Anharmonic zero-point energy of AgH₂⁻

In dimensionless normal coordinates q ∈ ℝ⁴, without rotational and Coriolis terms, model AgH₂⁻ by H = Σωᵢ(pᵢ² + qᵢ²)/2 + V₃ + V₄ + 0.6Σqᵢ⁶, with pᵢ = −i∂ᵢ. In cm⁻¹, ω₁ = 1602 (Ag–H stretch), ω₂ = 1433 (Ag–H stretch), ω₃ = 615 (bend) and ω₄ = 615 (bend), and

V₃ = −133q₁³ − 370q₁q₂² + 64(q₁q₃² + q₁q₄²),
V₄ = 14q₁⁴ + 81q₁²q₂² − 34(q₁²q₃² + q₁²q₄²) + 16q₂⁴ − 35(q₂²q₃² + q₂²q₄²) − 1.4(q₃⁴ + q₄⁴) − 2.9q₃²q₄².

These are the leading terms, rounded, of a fit to B3LYP/def2-TZVPPD gradients, and the sextic wall is added by hand. Bound the lowest eigenvalue E. All claims are about this model, not about experiment.

Bounds, including any figure marked "at least", are rounded outwards (lower ones down, upper ones up), and the threshold for t is rounded up. Widths and percentages come from the printed numbers.

The wall is needed. Without it, the potential along q = t(0, 0, 1, 0) is 307.5t² − 1.4t⁴, negative beyond t = 14.9, so a wave packet moved out there has arbitrarily low energy.

The harmonic ground state has energy 2132.5, plus ¾(14 + 16 − 2.8) + ¼(81 − 68 − 70 − 2.9) = 5.425 from V₄ and 4.5 from the wall. So E ≤ 2142.425. At second order, V₃'s mean slopes lower this by 320.5²/3204 = 32.06, and its three-quantum states by 11.14 (7.66 from q₁q₂²). The result, 2099.23, is no bound.

For polynomials Wᵢ(q), ‖(∂ᵢ + Wᵢ)ψ‖² ≥ 0 says that pᵢ² ≥ ∂ᵢWᵢ − Wᵢ². So E ≥ L if the potential plus Σωᵢ(∂ᵢWᵢ − Wᵢ²)/2 − L is a sum of squares. A semidefinite program finds W and Gram matrices of sizes 10, 6, 6, 2, 6, 2, 2 and 1, which are then made exact and checked. The slack is the distance from L to the best upper bound, 2101.56, relative to the 40.9 by which the harmonic state lies above that.

terms in Wᵢ | coefficients | L | slack | time
linear | 5 | 1175.6 | 2260% | 100 ms
linear, and qᵢ², qᵢ³ | 10 | 1858.8 | 594% | 100 ms
any quadratic (without qᵢ³) | 12 | 1734.3 | 898% | 100 ms
cubic in qᵢ and one other mode | 28 | 2091.1 | 26% | 100 ms
any cubic | 28 | 2091.1 | 26% | 100 ms

Ritz's method gives E ≤ 2111.00 with up to 2 quanta (15 states), 2101.71 with up to 4 quanta (70 states), 2101.57 with up to 6 quanta (210 states) and 2101.56 with up to 14 quanta (3060 states).

The last certificate's largest terms are

W₁ ≈ 0.993q₁ − 0.134 − 0.081q₁² − 0.079q₂² + 0.019q₃²
W₂ ≈ 0.995q₂ − 0.16q₁q₂ − 0.012q₂q₃² − 0.012q₂q₄² + 0.009q₁²q₂
W₃ ≈ 0.973q₃ + 0.053q₁q₃ − 0.027q₂²q₃ − 0.026q₁²q₃ − 0.003q₃q₄²
W₄ ≈ 0.973q₄ + 0.053q₁q₄ − 0.027q₂²q₄ − 0.026q₁²q₄ − 0.003q₃²q₄

To first order, −370q₁q₂² calls for 2·(−370)/4468 = −0.17 as the coefficient of q₁q₂ in W₂; the optimum has −0.16. The dual program is a relaxation: it minimizes the energy over moments of q that obey just these inequalities. The next table gives the fall in L when one Wᵢ alone is kept linear, and uncertified moments for linear W / cubic W / the best Ritz state.

mode | loss | ⟨q⟩ | ⟨q²⟩ | ⟨q⁴⟩
1 (1602) | 100 | 0.119 / 0.202 / 0.195 | 0.770 / 0.567 / 0.555 | 10.74 / 0.82 / 0.95
2 (1433) | 130 | 0 | 0.961 / 0.525 / 0.515 | 17.09 / 0.67 / 0.79
3 (615) | 1.0 | 0 | 1.092 / 0.526 / 0.521 | 22.03 / 0.84 / 0.81
4 (615) | 1.0 | 0 | 1.092 / 0.526 / 0.521 | 22.03 / 0.84 / 0.81

Of the first row's slack, the second row (one-mode terms) removes 74%, and the fourth (those and pairs of modes) 98.9%. For this model of AgH₂⁻, 2091.1 ≤ E ≤ 2101.56, a width of 0.50% of E. The harmonic value 2132.5 is too high by at least 30, and the second-order one is not excluded. With the wall raised from 0.6, the same methods give [2100, 2112] (width 12) at 1.8 and [2123, 2143] (width 20) at 6.

Gaps and ratios use the printed bounds unless stated. Intermediate decimals and uncertified values are each rounded from full precision, but the second-order result uses the printed terms. The final lower bound is the row 'any cubic', and needs its whole certificate, not just the terms printed.